Densest packings on the triangular lattice that avoid given separations

The infinite triangular lattice consists of the integer points (x, y), with metric R² = x² + xy + y². Each site has an occupation n = 0 or 1. Pairs fall into symmetry classes, and no two particles may form a pair of an excluded class.

class | R² | example | pairs per site
1 | 1 | (0,0) to (1,0) | 3
3 | 4 | (0,0) to (2,0) | 3
5 | 9 | (0,0) to (3,0) | 3
6 | 12 | (0,0) to (2,2) | 3
8 | 16 | (−3,0) to (1,0) | 3
9 | 19 | (0,0) to (3,2) | 6

Bound the greatest density θ of this hard-core gas, over all configurations, when the excluded classes are {1, 3, 5}, {1, 3, 5, 6}, {1, 3, 5, 6, 8} or {1, 3, 5, 6, 8, 9}.

An inequality that holds in every state of a small cluster can be averaged over all the cluster's symmetry images. That makes it a linear constraint on θ = ⟨n⟩ and on each class's P = ⟨nᵢnⱼ⟩ in any configuration, periodic or not. Below, a, b, c, … are the values on a cluster's sites, in order, and brackets give the classes of their pairs.

Excluding {1, 3, 5}.
On the pair a (0,0), b (1,0) [excluded], ⟨(1−a)(1−b)⟩ = 1 − 2θ ≥ 0. Hence θ ≤ 1/2.
On the equilateral triangle a (0,0), b (1,0), c (0,1) [all pairs excluded], only one particle fits, so 1 − 3θ ≥ 0. Hence θ ≤ 1/3.
On the centred triangle a (0,0), b (3,0), c (1,1), d (0,3) [ab, ad, bd excluded; ac, bc, cd in a further class 2, with R² = 3], the integer N = a+b−c+d has ⟨N⟩ = 2θ and ⟨N²⟩ = 4θ − 6P₂, so N(N−1) ≥ 0 gives θ − 3P₂ ≥ 0. On a (0,0), b (1,0), c (2,0), d (0,1), e (1,1), f (0,2) [ab, ac, ad, af, bc, bd, be, ce, cf, de, df, ef excluded; ae, bf, cd in 2], N = a+b+c+d+e+f has ⟨N⟩ = 6θ and ⟨N²⟩ = 6θ + 6P₂, so (N−1)(N−2) ≥ 0 gives 1 − 6θ + 3P₂ ≥ 0. Adding these two cancels P₂ and leaves 1 − 5θ ≥ 0. Hence θ ≤ 1/5.
With particles only where x − y ≡ 0 mod 5 (5-site cell), θ = 1/5 is attained.

Excluding {1, 3, 5, 6}.
On a (0,0), b (1,0), c (2,0), d (3,0), e (0,1), f (1,1), g (2,1), k (0,2), l (1,2), m (2,2), o (0,3), add these lines, whose means follow the arrows:
  4f − 3(d + o) − 6(c + g + k + l + m) → −32θ
  6(cl + dm + gk + mo) − 7(df + fo) − 10af → 0, in class 2
  3(co + dk) − 3(bo + de) → 0, in a further class 4, with R² = 7
Over 38 allowed states the least sum is −6, so 3 − 16θ ≥ 0. Hence θ ≤ 3/16.
With particles only at (0,0), (2,1), (3,3), with periods (4,0), (0,4) (16-site 4×4 cell), θ = 3/16 is attained.

Excluding {1, 3, 5, 6, 8}.
On the centred hexagon a (0,−2), b (2,−2), c (−2,0), d (0,0), e (2,0), f (−2,2), g (0,2) [all pairs excluded], only one particle fits, so 1 − 7θ ≥ 0. Hence θ ≤ 1/7.
With particles only where 2x − y ≡ 0 mod 7 (7-site √7×√7 cell), θ = 1/7 is attained.

Excluding {1, 3, 5, 6, 8, 9}. The bound θ ≤ 1/7 still holds.
With the same packing, θ = 1/7 is attained.

excluded classes | sites in the largest cluster that the bound uses | upper bound | packing's density | gap relative to that density
{1, 3, 5} | 6 | 1/5 | 1/5 | 0
{1, 3, 5, 6} | 11 | 3/16 | 3/16 | 0
{1, 3, 5, 6, 8} | 7 | 1/7 | 1/7 | 0
{1, 3, 5, 6, 8, 9} | 7 | 1/7 | 1/7 | 0